Linear HeHHe⁴⁺ along a magnetic field of 4.7e9 T

Nuclei of charges 2, 1 and 2 are fixed on the z axis at −0.05, 0 and 0.05, at distances r₁, r₂ and r₃ from the electron. In atomic units the nonrelativistic electron has H = ½(p + A)² − 10000 − 2/r₁ − 1/r₂ − 2/r₃, with A = 10000(−y, x, 0), so B = 20000, and the lowest Landau level is at 0. In the 3D continuum, enclose E, the lowest level with L_z = 0.

Bounds, including those on constants and percentages, are rounded outwards (lower ones down, upper ones up), as are the least and greatest depths. Gaps and percentages come from the printed numbers.

A share 0.049 of p²/2 holds the united charge's level n = 1 at −12.5/0.049, and lowers the Landau level by 10000(1 − √0.951) ≈ 248, so E ≥ −504.

The Landau level n costs 20000n. Let Vₙ(z) be the attraction's element between levels 0 and n. A unit charge at the origin has V₀ = 100·g, with ζ = 100·|z| and g = √π exp(ζ²) erfc ζ. That peaks at √(10000π) ≤ 178, where (Vₙ/V₀)² = 1/4, 9/64 and 25/256 for n = 1, 2, 3, and falls as 1/|z| − 0.00005/|z|³. On n ≥ 1, a computed matrix norm gives 1/r ≤ 1.61n√B, so the attraction uses at most 5·1.61/√20000 ≤ 0.057 of those levels' cost. Completing the square on them puts E between the lowest levels of the 1D wells V₀ (of all the nuclei) and
  W = V₀ + Y/0.943,  Y = Σ Vₙχₙ over all n ≥ 1.
Freezing z gives χₙ = Vₙ/(20000n), and Schur's test allows the smoothed χₙ = (20000n + ½p_z²)⁻¹Vₙ. The table's Y is summed from unrounded Vₙ.
z | axial attraction | V₀ | V₁ | V₂ | frozen Y | smoothed Y
0 | ∞ | 256 | 90.1 | 67 | 0.70 | 0.36
0.025 | 147 | 139 | 6.86 | 0.99 | 0.0024 | 0.0036
0.05 | ∞ | 394 | 178 | 130 | 2.8 | 1.4
0.0525 | 839 | 311 | 104 | 64 | 0.72 | 0.58
0.055 | 437 | 255 | 64.1 | 33 | 0.24 | 0.26
0.06 | 235 | 186 | 27.6 | 10 | 0.041 | 0.058
0.07 | 131 | 121 | 7.60 | 1.5 | 0.0029 | 0.0046
0.1 | 63.3 | 62.5 | 0.794 | 0.038 | 3.2e-5 | 3.6e-5
0.25 | 20.7 | 20.6 | 0.0193 | 6.0e-5 | 1.9e-8 | 1.9e-8

The nodes of u″ = −q²u, q² = 2(depth + ε), count the levels below ε. Take ε = −159 with the frozen W's greatest depth in each step, and ε = −100 with V₀'s least. Start from u′(0) = 0, by symmetry, and carry q and u′/u unrounded.
z | greatest | q | final u′/u | least | q | final u′/u
0 to 0.006 | 257 | 14.0 | −1.18 | 180 | 12.6 | −0.962
0.006 to 0.016 | 181 | 6.63 | −1.64 | 140 | 8.94 | −1.78
0.016 to 0.034 | 161 | 2.00 | −1.76 | 136 | 8.49 | −3.19
0.034 to 0.042 | 219 | 11.0 | −2.76 | 160 | 11.0 | −4.26
0.042 to 0.047 | 303 | 17.0 | −4.27 | 217 | 15.3 | −5.55
0.047 to 0.051 | 397 | 21.8 | −6.28 | 301 | 20.0 | −7.33
0.051 to 0.056 | 359 | 20.0 | −8.56 | 237 | 16.6 | −9.03
0.056 to 0.063 | 238 | 12.6 | −10.3 | 159 | 10.9 | −10.5
0.063 to 0.08 | 161 | 2.00 | −12.6 | 91 | 4.24i | −12.4
0.08 to 0.1 | 91.3 | 11.6i | −13.1 | 62.3 | 8.68i | −14.5
Beyond 0.1 the depths 62.6 and 0 add a node if u′/u < −13.9 and −14.1. With 0 and 1 nodes in z > 0, −159 ≤ E ≤ −100.

With fine steps, and χ₁ to χ_N smoothed and used in the trial f(z)(|0⟩ + Σχₙ|n⟩):
N | lower | upper | gap/binding | seconds
0 | −126.68 | −126.53 | 0.12% | 0.6
1 | −126.651 | −126.598 | 0.042% | 0.7
3 | −126.644 | −126.617 | 0.021% | 0.6
10 | −126.642 | −126.623 | 0.015% | 0.7
40 | −126.642 | −126.625 | 0.013% | 0.7
Relative gaps use the electron's binding energy at the best upper bound, 126.625, or about 3450 eV. The adiabatic approximation, which keeps V₀ alone, has its level between −126.539 and −126.531. So the fine steps account for a gap of at most 0.0064%, and that approximation misses between 0.067% and 0.088% of the binding. The binding energy is overstated 4.0 times by the shared kinetic energy.

The adiabatic state has ⟨V₀⟩ ≈ 157 and √⟨z²⟩ ≈ 0.0667 (uncertified), and rms distance from the axis √(2/20000) ≈ 0.0100.

At spacing R the nuclei repel with 6/R:
R | E from | to | total from | to
0.0125 | −170.25 | −170.21 | 309.75 | 309.79
0.025 | −154.35 | −154.32 | 85.65 | 85.68
0.0375 | −139.38 | −139.35 | 20.62 | 20.65
0.05 | −126.65 | −126.62 | −6.65 | −6.62
0.075 | −107.21 | −107.19 | −27.21 | −27.19
0.1 | −93.52 | −93.50 | −33.52 | −33.50
0.2 | −66.07 | −66.05 | −36.07 | −36.05
These points don't bracket a minimum. A lone He⁺ with L_z = 0 has its lowest level between −47.50 and −47.49, below every total here.